Metropolis dynamics of a binary source with two bits of memory

A doubly infinite stationary sequence of bits continues with a 1 after 00, 01, 10 and 11 with probabilities 1/3, 2/3, 3/4 and 1/2. Each site flips at the rate min(1, new probability/old probability). Bound the generator's gap Δ in equilibrium.

All bounds are rounded outwards (lower ones down, upper ones up), and the certificate's g − Σa is rounded down. The percentage width comes from the printed bounds, as does the percentage after “at least”, which is rounded down.

Minus the generator is H = Σhᵢ, where hᵢ flips site i (the dot), and is a projector times the sum g of its two rates:
context | 0 → 1 | 1 → 0 | g
00·00 | 3/32 | 1 | 35/32
00·01 10·00 | 9/16 | 1 | 25/16
00·10 01·00 | 1 | 2/3 | 5/3
00·11 11·00 | 3/4 | 1 | 7/4
01·01 10·10 | 1 | 1/9 | 10/9
01·10 | 1 | 1/2 | 3/2
01·11 11·10 | 1 | 1 | 2
10·01 | 1 | 8/27 | 35/27
10·11 11·01 | 1 | 2/9 | 11/9
11·11 | 1/2 | 1 | 3/2

Path coupling gives Δ ≥ κ if a one-site difference between two copies always heals faster, by κ, than it spreads. It spreads to a neighbour at the difference of that neighbour's two flip rates. The worst contexts, one for each net rate:
context | healing rate | spreading rates at offsets −2,−1,1,2 | net
0110·1011 | 10/9 | 5/9, 1/2, 8/9, 1/2 | −4/3
1101·0111 | 10/9 | 1/2, 8/9, 1/2, 7/9 | −14/9
1000·0001 | 35/32 | 7/16, 29/32, 29/32, 7/16 | −51/32
0000·0001 | 35/32 | 15/32, 29/32, 29/32, 7/16 | −13/8
0000·0000 | 35/32 | 15/32, 29/32, 29/32, 15/32 | −53/32
So it fails.

On 2 free sites (in parentheses) between fixed ones, the slowest blocks of H are
00(00,01,10,11)00: [[18,−9,−9,0], [−96,192,0,−96], [−96,0,192,−96], [0,−64,−64,128]]/96, characteristic polynomial x(x − 2)(48x² − 169x + 85), eigenvalues 0, 0.608, 2, 2.91
00(00,01,10,11)01 (and 1 more with this spectrum): [[189,−162,−27,0], [−288,576,0,−288], [−288,0,576,−288], [0,−192,−32,224]]/288, characteristic polynomial x(x − 2)(288x² − 989x + 560), eigenvalues 0, 0.715, 2, 2.72
10(00,01,10,11)01: [[162,−81,−81,0], [−144,288,0,−144], [−144,0,288,−144], [0,−16,−16,32]]/144, characteristic polynomial x(x − 2)(72x² − 241x + 115), eigenvalues 0, 0.576, 2, 2.77
11(00,01,10,11)11: [[36,−18,−18,0], [−4,13,0,−9], [−4,0,13,−9], [0,−18,−18,36]]/18, eigenvalues 0, 13/18, 2, 49/18

On 3 free sites, the slowest blocks of H are
00(000,001,010,011,100,101,110,111)00: [[27,−9,−9,0,−9,0,0,0], [−96,246,0,−96,0,−54,0,0], [−96,0,288,−96,0,0,−96,0], [0,−64,−64,200,0,0,0,−72], [−96,0,0,0,246,−54,−96,0], [0,−96,0,0,−96,288,0,−96], [0,0,−64,0,−64,0,200,−72], [0,0,0,−96,0,−48,−96,240]]/96, eigenvalues 0, 0.509, 1.47, 2.00, 2.65, …
00(000,001,010,011,100,101,110,111)01 (and 1 more with this spectrum): [[648,−486,−81,0,−81,0,0,0], [−864,2214,0,−864,0,−486,0,0], [−864,0,2592,−864,0,0,−864,0], [0,−576,−96,1320,0,0,0,−648], [−864,0,0,0,2592,−864,−864,0], [0,−864,0,0,−256,1984,0,−864], [0,0,−576,0,−576,0,2016,−864], [0,0,0,−864,0,−432,−192,1488]]/864, eigenvalues 0, 0.658, 1.46, 1.87, 2.32, …

A short certificate, checked exactly, is M = 0.5{h₁,h₂} + 0.5{h₂,h₃} + {h₁,h₃} + ΣᵢΣ_P aᵢ(P) g(P) Pᵢ ≥ 0, where h = Σg(P) P, with one projector P for each context:
context | g | a₁, a₂, a₃ | g − Σa
00·00 | 35/32 | 0.26, 0.3, 0.27 | 0.26375
00·01 | 25/16 | 0.8, 0.13, 0.37 | 0.2625
00·10 | 5/3 | 0.4, 1.05, −0.05 | 0.266
00·11 | 7/4 | 1.25, 0.15, 0.09 | 0.26
01·00 | 5/3 | −0.1, 1.1, 0.4 | 0.266
01·01 | 10/9 | −0.2, 1, 0.05 | 0.261
01·10 | 3/2 | 0.8, −0.28, 0.72 | 0.26
01·11 | 2 | 0.7, 0.65, 0.39 | 0.26
10·00 | 25/16 | 0.35, 0.13, 0.82 | 0.2625
10·01 | 35/27 | 0.7, −0.4, 0.73 | 0.266
10·10 | 10/9 | 0, 1, −0.15 | 0.261
10·11 | 11/9 | 0.6, 0, 0.36 | 0.262
11·00 | 7/4 | 0.1, 0.15, 1.24 | 0.26
11·01 | 11/9 | 0.3, 0, 0.66 | 0.262
11·10 | 2 | 0.4, 0.65, 0.69 | 0.26
11·11 | 3/2 | 0.2, 0.84, 0.2 | 0.26
The anticommutators have total weight 1 at each distance up to 2, as in H², and farther terms commute and have products ≥ 0. So the translates of M add up to at most H² − 0.26H, and Δ ≥ 0.26.

The transfer matrix on 00, 01, 10, 11 is [[8,4,0,0], [0,0,4,8], [3,9,0,0], [0,0,6,6]]/12. From (x − 1)(72x³ − 12x² − 6x − 5) = 0 its top eigenvalue is 1, with left vector (9, 12, 12, 16) and right (1, 1, 1, 1). So P(000) = 6/49, P(001) = 3/49, P(010) = 4/49, P(011) = 8/49, P(100) = 3/49, P(101) = 9/49, P(110) = 8/49, P(111) = 8/49.

Upper bounds. A test function Σₓe^(ikx)uₓ gives Δ ≤ f/S, its Dirichlet form over its variance, per site. Below, [w] is 1 where the string w occurs and 0 elsewhere. For u = [00] at k = 0, f sums probability × rate × |change|² over one direction of each move that contributes: 00(1→0)0 1/49 × 1 × 4; 00(1→0)10 1/49 × 2/3 × 1; 00(1→0)11 1/49 × 1 × 1; 10(1→0)00 3/196 × 1 × 4; 10(1→0)01 9/196 × 8/27 × 4; 10(1→0)10 3/49 × 1/9 × 1; 10(1→0)11 3/49 × 2/9 × 1; 01(1→0)00 1/49 × 2/3 × 1; 01(1→0)01 3/49 × 1/9 × 1; 11(1→0)00 1/49 × 1 × 1; 11(1→0)01 3/49 × 2/9 × 1. S is the Fourier sum of the covariances at all distances, and both come from unrounded values. The best few distinct bounds from each length of string, with k the best multiple of π/2 or π/3 for each u:
u | mean | covariance at distance 0, 1, … | k | S | f | Δ ≤
[0] | 3/7 | 12/49, 0, 1/49 | 0 | 852/2401 | 59/196 | 0.849
[00] | 9/49 | 360/2401, 213/2401, 115/2401 | 0 | 0.5386 | 15/49 | 0.569
[11] | 16/49 | 528/2401, 136/2401, −60/2401 | 2π/3 | 0.218 | 37/147 | 1.16
[000] | 6/49 | 258/2401, 160/2401, 284/7203 | 0 | 0.4135 | 1/4 | 0.605
[101] | 9/49 | 360/2401, −81/2401, 117/9604 | 2π/3 | 0.195 | 67/294 | 1.17
[0000] | 4/49 | 180/2401, 344/7203, 640/21609, 0.0175 | 0 | 0.3065 | 173/882 | 0.640
Optimizing u on 3, 4, 5, 7, 9 sites (4, 8, 16, 64, 256 parameters, 0.6 s) gives Δ ≤ 0.539, 0.517, 0.510, 0.504, 0.502 at k = 0.

Lower bounds. Let εₘ be the least nonzero level of m consecutive terms with the worst fixed boundary. Terms more than 2 apart commute, so their products are ≥ 0, and ‖h‖ ≤ 2. Squaring the block and adding its translates, as Knabe did, then gives Δ ≥ (mεₘ − 2² × 2)/(m − 2), which no length below makes positive. More flexibly, a semidefinite program makes Σᵢⱼhᵢhⱼ/(m − |i − j|) − γΣhᵢ/m + Y⊗1 − 1⊗Y ≥ 0 on the block, where Y acts on the excited states of m − 1 terms, within each class of strings that they connect. Over all translates Y cancels and only distant products are missing, so H² ≥ γH and Δ ≥ γ.
m | largest matrix | εₘ ≥ | that boundary | unknowns in Y | γ | seconds
3 | 8 | 0.5090 | 00…00 | 96 | 0.279 | 0.08
4 | 16 | 0.4605 | 00…00 | 448 | 0.367 | 0.2
5 | 32 | 0.4369 | 00…00 | 1920 | 0.420 | 2
6 | 64 | 0.4292 | 00…00 | 7936 | 0.458 | 76
7 | 128 | 0.4291 | 00…00 | – | not run | 0.1
8 | 256 | 0.4328 | 00…00 | – | not run | 0.6

What mattered at m = 5. Each version of that inequality is limited by a worst block state (uncertified), whose products at distance 0, 1, … add up to about the best γ, in units of its energy. With Y = 0 it has 13, 24, 26, 24, 13% of its energy on successive terms, whereas Y forces equal shares.
version | % of its energy in the leading contexts | products by distance | γ
Y = 0 | 00·00: 54, 00·10: 10, 01·00: 10, 00·01: 9, the rest: 17 | 1.338, −0.792, −0.434, 0.018, 0.004 | 0.132
no products beyond distance 2 | 00·00: 56, 00·10: 9, 01·00: 9, 00·01: 9, the rest: 17 | 1.325, −0.665, −0.375 | 0.284
full | 00·00: 37, 00·01: 14, 10·00: 14, 00·10: 9, the rest: 26 | 1.403, −0.573, −0.487, 0.048, 0.030 | 0.420

So 0.458 ≤ Δ ≤ 0.502, a width of 8.8% of the upper bound. The level ε₈ ≤ 0.4329, with 6, 12, 15, 17, 17, 15, 12, 6% of its energy on successive terms, lies at least 5.4% below Δ: the ends put it inside the bulk gap.